Consistent marginals for the chain of Heisenberg dimers with Ising links in a field

Each cell n ∈ ℤ has two spins ½, with Pauli matrices (Xₙ, Yₙ, Zₙ) and (X′ₙ, Y′ₙ, Z′ₙ), and

H = Σₙ [XₙX′ₙ + YₙY′ₙ + ZₙZ′ₙ + 0.5 X′ₙXₙ₊₁ − 0.5 (Zₙ + Z′ₙ)].

Bound the ground-state energy per cell, e, by requiring a cluster's density matrix to look translation invariant.

Gaps and percentages come from the printed, rounded numbers, unless stated otherwise.

On the consecutive sites 1, 1′, 2, 2′, 3 (written 1…3), sharing each term equally among its copies gives

K = (1/2) (X₁X′₁ + X₂X′₂ + Y₁Y′₁ + Y₂Y′₂ + Z₁Z′₁ + Z₂Z′₂) + (1/4) (X′₁X₂ + X′₂X₃) − (1/6) (Z₁ + Z₂ + Z₃) − (1/4) (Z′₁ + Z′₂),

whose translates add up to H. The sectors of K begin at −3.2169 for even parity of the number of steps down from all spins up and −2.896 for odd. So e ≥ −3.2169 (bounds are verified and rounded outwards). Averaged over translations, the true state has the same reduced density matrix (marginal) on sites 1, 1′, 2 and on 2, 2′, 3, and minimizing ⟨K⟩ under that condition raises the bound to −3.03661. To see what matters, each row below requires one more operator to have the same mean on all its copies in the cluster. Each was picked for its gain and simplicity, from up to 13 tried at that step.

operator | copies' means in the previous optimal density matrix | e ≥ | part of the full gain so far
Zₙ | −0.08, −0.07, 0.98 | −3.0497 | 93%
YₙY′ₙ | −0.990, −0.957 | −3.0376 | 99.5%

The multipliers of these conditions add terms that cancel between translates. Rounded, they give the certificate

K′ = 0.5 X₁X′₁ + 0.5 X₂X′₂ − 0.25 Y₁Y′₁ + 1.25 Y₂Y′₂ + 0.5 Z₁Z′₁ + 0.5 Z₂Z′₂ + 0.25 X′₁X₂ + 0.25 X′₂X₃ − 0.25 Z₁ − 0.25 Z₂ − 0.25 Z′₁ − 0.25 Z′₂.

The sectors of K′ begin at −3.0376 for even parity and −3.0376 for odd. So e ≥ −3.0376. The full −3.03661 uses all the conditions, in a separate certificate.

On sites 1…4, equal shares give −3.1683, and equal marginals on 1…3 and on 2…4 give −3.03313.

operator | copies' means in the previous optimal density matrix | e ≥ | part of the full gain so far | lost if only this row is dropped (from unrounded values)
Zₙ | −0.06, −0.06, −0.05, 0.98 | −3.0440 | 92% | 96%
YₙY′ₙ | −0.991, −0.982, −0.957 | −3.0370 | 97% | 4%
X′ₙXₙ₊₁ | −0.18, −0.10, −0.18 | −3.0336 | 99.7% | 3%

Rounded, the multipliers of these conditions give

K″ = 0.35 X₁X′₁ + 0.3 X₂X′₂ + 0.35 X₃X′₃ − 0.25 Y₁Y′₁ + 0.7 Y₂Y′₂ + 0.55 Y₃Y′₃ + 0.35 Z₁Z′₁ + 0.3 Z₂Z′₂ + 0.35 Z₃Z′₃ + 0.15 X′₁X₂ + 0.25 X′₂X₃ + 0.1 X′₃X₄ − 0.15 Z₁ − 0.2 Z₂ − 0.15 Z₃ − 0.15 Z′₁ − 0.2 Z′₂ − 0.15 Z′₃.

The sectors of K″ begin at −3.03394 for even parity and −3.03394 for odd. So e ≥ −3.0340. The last row's −3.0336 uses the multipliers before rounding, and the full −3.03313 uses all the conditions, in separate certificates.

Matrix-product states of bond dimension χ give e ≤ −3.03227 (χ = 2) and −3.03243 (χ = 4 to 32). The best product state found has −1.60000, so the correlation energy is about 1.43243. The table's three lower bounds impose no condition, equal means for the terms of H, and equal marginals. The gap from the third to −3.03243 is given relative to the correlation energy.

best cluster tried of each length | states | no condition | terms of H | marginals | gap | time
1, 1′, 2 | 8 | −3.321 | −3.066 | −3.066 | 2.3% | 0.3 s
1…2′ | 16 | −3.064 | −3.064 | −3.064 | 2.2% | 0.02 s
1…3 | 32 | −3.2169 | −3.0372 | −3.03661 | 0.29% | 0.03 s
1…3′ | 64 | −3.049 | −3.0369 | −3.0366 | 0.29% | 0.04 s
1…4 | 128 | −3.1683 | −3.0336 | −3.03313 | 0.049% | 0.1 s
1…4′ | 256 | −3.044 | −3.03344 | −3.03313 | 0.049% | 0.9 s

Hence −3.03313 ≤ e ≤ −3.03243. The lower bound comes from the marginals on sites 1…4, by a separate certificate that is not printed. On sites 1…4′, operators outside H close 31% of the gap left at −3.03344.

uncertified mean | optimum on 5 spins | on 8 | trial state
XₙX′ₙ | −1.000 | −1.000 | −1.000
YₙY′ₙ | −0.979 | −0.982 | −0.983
ZₙZ′ₙ | −0.978 | −0.981 | −0.983
X′ₙXₙ₊₁ | −0.155 | −0.136 | −0.130
Zₙ | 0.003 | 0.002 | 0.002
Z′ₙ | 0.003 | 0.002 | 0.002

The optimum has entropy 1.00 bits on sites 1…3 but 1.04 on 1, 1′, 2, a drop that no translation-invariant state can have. On 1…4′ the drop is 0.076 bits.

With coefficient g on O = Zₙ + Z′ₙ, equal marginals within sites 1…4 and freshly optimized trial states with χ ≤ 16 give:

g | e ≥ | e ≤ | product state | gap | ⟨O⟩ at the optimum | in the trial state
−0.25 | −3.03225 | −3.03162 | −1.52500 | 0.042% | 0.002 | 0.002
−0.5 | −3.03313 | −3.03243 | −1.60000 | 0.049% | 0.005 | 0.005
−0.75 | −3.03482 | −3.03399 | −1.72500 | 0.063% | 0.009 | 0.008
−1 | −3.0379 | −3.0367 | −1.9000 | 0.11% | 0.016 | 0.014
−1.5 | −3.0566 | −3.0525 | −2.4000 | 0.63% | 0.083 | 0.067